⁵³V in the f7/2–p3/2 shell model with a contact force, spin 1/2

⁵³V is modelled as three protons and ten neutrons outside an inert ⁴⁰Ca core, in the finite basis of the orbits 0f7/2 and 1p3/2 at ε = 0 and 2.1 MeV. They interact only through the contact force −C b³ δ(r₁ − r₂), for oscillator orbitals of length b, with C = 80 MeV. Bound E, the lowest of the 69 levels with spin I = 1/2.

Bounds are rounded outwards (lower ones down, upper ones up). Gaps come from the printed numbers.

Diagonal elements of the interaction V, in MeV:
f7/2–f7/2, J = 0…7: −3.89, −2.04, −0.93, −0.96, −0.45, −0.91, −0.23, −1.59
f7/2–p3/2, J = 2…5: −0.75, −0.83, −0.07, −1.46 (T = 0) and −1.13, 0, −0.35, 0 (T = 1)
p3/2–p3/2, J = 0…3: −2.88, −1.73, −0.58, −1.73
Between J = 0 pairs in f7/2, p3/2, V ≈ [−3.89, −1.55; −1.55, −2.88].

Average over all determinants of protons (f7/2)³, neutrons (f7/2)⁸ (p3/2)². Pair counts times means of the unrounded V, isospin 0 then 1, are 13.5·(−1.297) + 41.5·(−0.556) for f7/2–f7/2, 3·(−0.821) + 19·(−0.274) for f7/2–p3/2 and 1·(−0.960) for p3/2–p3/2. With Σε = 4.2, this centroid, taken without regard to spin, is −45.01.

H is the sum over 78 pairs of V + (ε₁ + ε₂)/12, whose lowest eigenvalues, with their (J, T), are at least −4.903 (0, 1), −2.627 (1, 0), −1.904 (3, 0) and −1.784 (5, 0). So E ≥ 78·(−4.903) ≥ −382.44. By Sasaki's bound one pair state holds at most (13 − 1)/2 = 6 pairs, so filling the multiplets gives E ≥ 18·(−4.903) + 18·(−2.627) + 42·(−1.904) ≥ −215.51.

Minimizing ⟨H⟩ over two-body density matrices that obey necessary conditions gives a lower bound. Coupled to good angular momentum, the matrix has 30 entries, with ⟨I²⟩ = 3/4 and ⟨T²⟩ ≥ 63/4. D, Q and G require ⟨O†O⟩ ≥ 0 for O = aa, a†a† and a†a, and T1 and T2 require ⟨O†O + OO†⟩ ≥ 0 for a†a†a† and a†a†a, in blocks labelled by the rank and isospin of O. Where a row's optimum clearly violates a block not yet imposed, one is named. The last row gives up isospin averaging, to fix exactly Z = 3 valence protons.
conditions | blocks, largest size | E ≥ | gap | violated eigenvalue | time
D | 12, 3 | −236.36 | 3795% | G(1, 0): −9.0 | 20 ms
DQ | 24, 3 | −174.71 | 2567% | G(1, 0): −4.5 | 30 ms
DG | 28, 4 | −64.53 | 372% | Q(5, 0): −0.13 | 30 ms
DQG | 40, 4 | −61.28 | 307% | T2(5/2, 1/2): −0.24 | 40 ms
+T1 | 58, 12 | −57.53 | 233% | T2(1/2, 1/2): −0.11 | 90 ms
+T2 | 79, 34 | −55.37 | 190% | – | 0.3 s
+sharp Z | 86, 68 | −52.76 | 138% | – | 2 s
From above, diagonalization (1,362 states, 0.9 s) gives −45.85. So −52.76 ≤ E ≤ −45.85 MeV, with the lower bound from the +sharp Z row, whose own certificate isn't printed. Gaps to that upper bound are shares of 5.02 MeV, the depth of V's lowest eigenvalue.

In the trial state, the DQG certificate's squares make up its gap of 15.43 MeV (G 53%, Q 42%, D 5%). Of its 16 G blocks, these matter most. Listed, from unrounded values, are the lowest eigenvalue at the DQ optimum, the MeV lost if the block is dropped, its squares' value in the trial state, and the main transitions in its leading square.
block | eigenvalue | loss | value | transitions
(3, 0) | −4.50 | 9.3 | 2.59 | 52% p3/2→p3/2, 48% f7/2→f7/2
(5, 0) | −2.21 | 4.5 | 2.12 | 47% p3/2→f7/2, 44% f7/2→f7/2, 9% f7/2→p3/2
(2, 0) | −2.21 | 2.2 | 0.89 | 66% p3/2→f7/2, 28% f7/2→p3/2
(1, 0) | −4.50 | 1.1 | 0.72 | 99% p3/2→p3/2
(4, 0) | −2.21 | 0.94 | 0.51 | 80% p3/2→f7/2, 20% f7/2→p3/2
(7, 0) | −1.00 | 0.45 | 0.70 | 100% f7/2→f7/2
(2, 1) | −0.42 | 0.019 | 0.50 | 39% p3/2→f7/2, 33% p3/2→p3/2, 19% f7/2→f7/2

The orbits' occupations (uncertified), and the number of pairs in the fullest J = 0 isotriplet:
optimum | f7/2 | p3/2 | pairs
DQ | 9.00 | 4.00 | 31.61
DQG | 10.00 | 3.00 | 3.06
+T1 | 10.31 | 2.69 | 2.99
+T2 | 10.95 | 2.05 | 2.57
diagonalization | 10.61 | 2.39 | 1.46

The lowest level of each of these spins, with the same H, has these two lower bounds and upper bound:
I | DQG | +T2, proton number fixed exactly | E ≤
1/2 | −61.28 | −52.76 | −45.85
3/2 | −61.18 | −52.60 | −48.26
5/2 | −61.00 | −52.31 | −48.90
7/2 | −60.75 | −51.88 | −50.40
9/2 | −60.43 | −51.28 | −47.90
11/2 | −60.02 | −50.51 | −48.06
13/2 | −59.53 | −49.56 | −45.22
These figures can't order I = 1/2, 3/2, 5/2, 9/2 or 11/2 against I = 7/2. Above the I = 7/2 level, I = 13/2 lies at 0.84 to 6.66 MeV.